Casimir bounds for Cr₁₆ as a square orthobicupola

All 16 sites are Cr³⁺ (s = 3/2). H = Σ J Sᵢ·Sⱼ over 32 bonds (model values, cm⁻¹):
J = 6 on 13–14, 13–16, 14–15, 15–16
J = 4 on the path 1–2–…–8, 1–8, 1–9, 1–13, 2–9, 2–13, 3–10, 3–14, 4–10, 4–14, 5–11, 5–15, 6–11, 6–15, 7–12, 7–16, 8–12, 8–16, 9–10, 9–12, 10–11, 11–12
Bound E₀, the lowest of its 4.3×10⁹ energies, by splitting H into solvable pieces.

Bounds, including those in the coupled state's steps, are rounded outwards (lower ones down, upper ones up). Gaps, the slack and its shares come from the printed numbers.

If H is a sum of pieces, E₀ is at least the sum of their lowest eigenvalues. S(A) sums the spins on the sites A, so S(A)² = Σ s(s+1) + 2Σ Sᵢ·Sⱼ. Two such spins of sizes a and b, coupled to c (written a ⊗ b → c), have S(A)·S(B) = [c(c+1) − a(a+1) − b(b+1)]/2. Images are under the 8 symmetries generated by (1 2)(3 8)(4 7)(5 6)(10 12)(14 16) and (1 3 5 7)(2 4 6 8)(9 10 11 12)(13 14 15 16).

Minimizing each bond, E₀ ≥ −28×4×(3/2)×(3/2 + 1) − 4×6×(3/2)×(3/2 + 1) = −510. That would need S₁·S(2,8,9,13) = −4×3.75 = −15, below its minimum −10.5.

A star is a site with some of its neighbours. A linear program shares the couplings among stars:
  S₁·S(2,8,9,13) ≥ −(3/2)×(6 + 1) = −10.5 [8 images]
  2 S₉·S(1,2,10,12) ≥ −2×(3/2)×(6 + 1) = −21; likewise S₁₀·S(3,4,9,11), S₁₁·S(5,6,10,12) and S₁₂·S(7,8,9,11)
  3 S₁₃·S(1,2,14,16) ≥ −3×(3/2)×(6 + 1) = −31.5; likewise S₁₄·S(3,4,13,15), S₁₅·S(5,6,14,16) and S₁₆·S(7,8,13,15)
  S₁·S(2,8,9) ≥ −(3/2)×(9/2 + 1) = −8.25 [8 images]
Pairs in several pieces get their full J: 4×1 = 4 on 1–2, 1–8; 2 + 2×1 = 4 on 1–9; 3 + 1 = 4 on 1–13; 2×2 = 4 on 9–10; 2×3 = 6 on 13–14 (and pairs equivalent by symmetry). So E₀ ≥ −8×10.5 − 4×21 − 4×31.5 − 8×8.25 = −360. No weights do better: ⟨Sᵢ·Sⱼ⟩ = −3.75 on 1–2; −2.25 on 1–8, 1–9, 1–13; −3 on 9–10, 13–14 (and images) obeys all such inequalities at this energy. But it makes S(1,2,9)² = 11.25 + 2×(−3.75 − 2×2.25) = −5.25, below its minimum 0.75.

Adding triangles:
  2 S₉·S(1,2,10,12) ≥ −2×(3/2)×(6 + 1) = −21; likewise S₁₀·S(3,4,9,11), S₁₁·S(5,6,10,12) and S₁₂·S(7,8,9,11)
  2 S₁·S(8,9) ≥ −2×(3/2)×(3 + 1) = −12 [8 images]
  2 S(1,2,13)² ≥ 2×(1/2)×(3/2) = 1.5; likewise S(3,4,14)², S(5,6,15)² and S(7,8,16)²
  3 S₁₃·S(14,16) ≥ −3×(3/2)×(3 + 1) = −18; likewise S₁₄·S(13,15), S₁₅·S(14,16) and S₁₆·S(13,15)
Pairs in several pieces get their full J: 2×2 = 4 on 1–8, 1–9, 9–10; 2×3 = 6 on 13–14 (and pairs equivalent by symmetry). Subtract the squares' s(s+1) terms, 24×3.75 = 90. So E₀ ≥ −4×21 − 8×12 + 4×1.5 − 4×18 − 90 = −336. Bicliques such as S(1,2)·S(9,13) gain nothing.

Any state's mean energy bounds E₀ from above. A collinear state with 3, 4, 7, 8, 9, 11, 13, 15 down frustrates 1–2, 3–4, 5–6, 7–8 and gives −4×13.5 − 24×9 + 4×9 = −234. In a coupled state Sᵢ acts as gᵢS(A) (projection theorem), with g = 1 at first. Joining A to B adds the energy K times the product S(A)·S(B), where K = Σ J gᵢgⱼ over the bonds between them:
  Align S(2,10,14) to 9/2: g = 1/3.
  Align S(4,11,15) to 9/2: g = 1/3.
  Align S(6,12,16) to 9/2: g = 1/3.
  Align S(9,13) to 3: g = 1/2.
  S(6,12,16) with S₇, 9/2 ⊗ 3/2 → 3: product (12 − 24.75 − 3.75)/2 = −8.25, K = 3×4×(1/3) = 4, energy −33; g scales by (24.75 − 8.25)/12 = 11/8 and −3/8.
  S(4,11,15) with S₅, 9/2 ⊗ 3/2 → 3: product (12 − 24.75 − 3.75)/2 = −8.25, K = 3×4×(1/3) = 4, energy −33; g scales by (24.75 − 8.25)/12 = 11/8 and −3/8.
  S(2,10,14) with S₃, 9/2 ⊗ 3/2 → 3: product (12 − 24.75 − 3.75)/2 = −8.25, K = 3×4×(1/3) = 4, energy −33; g scales by (24.75 − 8.25)/12 = 11/8 and −3/8.
  S(4,5,11,15) with S(9,13), 3 ⊗ 3 → 6: product (42 − 12 − 12)/2 = 9, K = 0, energy 0; g scales by 1/2 and 1/2.
  S(2,3,10,14) with S(4,5,9,11,13,15), 3 ⊗ 6 → 3: product (12 − 12 − 42)/2 = −21, K = 3×4×(1/4)×(11/24) + 4×(−3/8)×(11/48) + 3×4×(11/48)×(11/24) + 6×(1/4)×(11/24) + 6×(11/48)×(11/24) = 231/64, energy −4851/64; g scales by (12 − 21)/12 = −3/4 and 7/4.
  S(2,3,4,5,9,10,11,13,14,15) with S₈, 3 ⊗ 3/2 → 9/2: product (24.75 − 12 − 3.75)/2 = 4.5, K = 0, energy 0; g scales by (12 + 4.5)/24.75 = 2/3 and 1/3.
  S₁ with S(6,7,12,16), 3/2 ⊗ 3 → 9/2: product (24.75 − 3.75 − 12)/2 = 4.5, K = 0, energy 0; g scales by (3.75 + 4.5)/24.75 = 1/3 and 2/3.
  S(1,6,7,12,16) with S(2,3,4,5,8,9,10,11,13,14,15), 9/2 ⊗ 9/2 → 0: product (0 − 24.75 − 24.75)/2 = −24.75, K = 6035/1728, energy < −86.438.
So E₀ ≤ −3×33 − 4851/64 − 86.438 < −261.23, with S = 0.

method | certified E₀ | relative gap to −276.59
32 bonds | ≥ −510.00 | 84%
+ 176 stars | ≥ −360.00 | 30%
+ 8 triangles | ≥ −336.00 | 21%
+ 14 bicliques | ≥ −336.00 | 21%
+ mixtures of S(A)², S(B)², S(A)·S(B) on pairs, ≤ 6 connected sites, stars or bicliques (0.3 s) | ≥ −298.74 | 8.0%
SDP, ⟨O†O⟩ ≥ 0 for O linear in the spins (21 moments, <0.1 s) | ≥ −390.01 | 41%
SDP, O quadratic (997 moments, 2 s) | ≥ −278.87 | 0.82%
collinear | ≤ −234.00 | 15%
coupled | ≤ −261.23 | 5.6%
matrix-product state (80 multiplets kept, S = 0, 5 s) | ≤ −276.59 | 0

Uncertified ⟨Sᵢ·Sⱼ⟩, averaged over images, in the matrix-product state (coupled state in brackets): 1.67 (1.85) on 1–2, −3.02 (−2.75) on 1–8, −2.45 (−2.48) on 1–9, −2.35 (−2.48) on 1–13, −2.48 (−2.21) on 9–10, −2.58 (−2.21) on 13–14. The last split's slack, −276.59 + 336 = 59.41, divides among its pieces by how far their means in that state (from unrounded correlations) exceed their minima:
piece | mean | minimum | share with images
2 S(1,2,13)² | 10.36 | 1.5 | 60%
3 S₁₃·S(14,16) | −15.46 | −18 | 17%
2 S₁·S(8,9) | −10.92 | −12 | 15%
2 S₉·S(1,2,10,12) | −19.7 | −21 | 9%
Rounding makes the shares total 101%.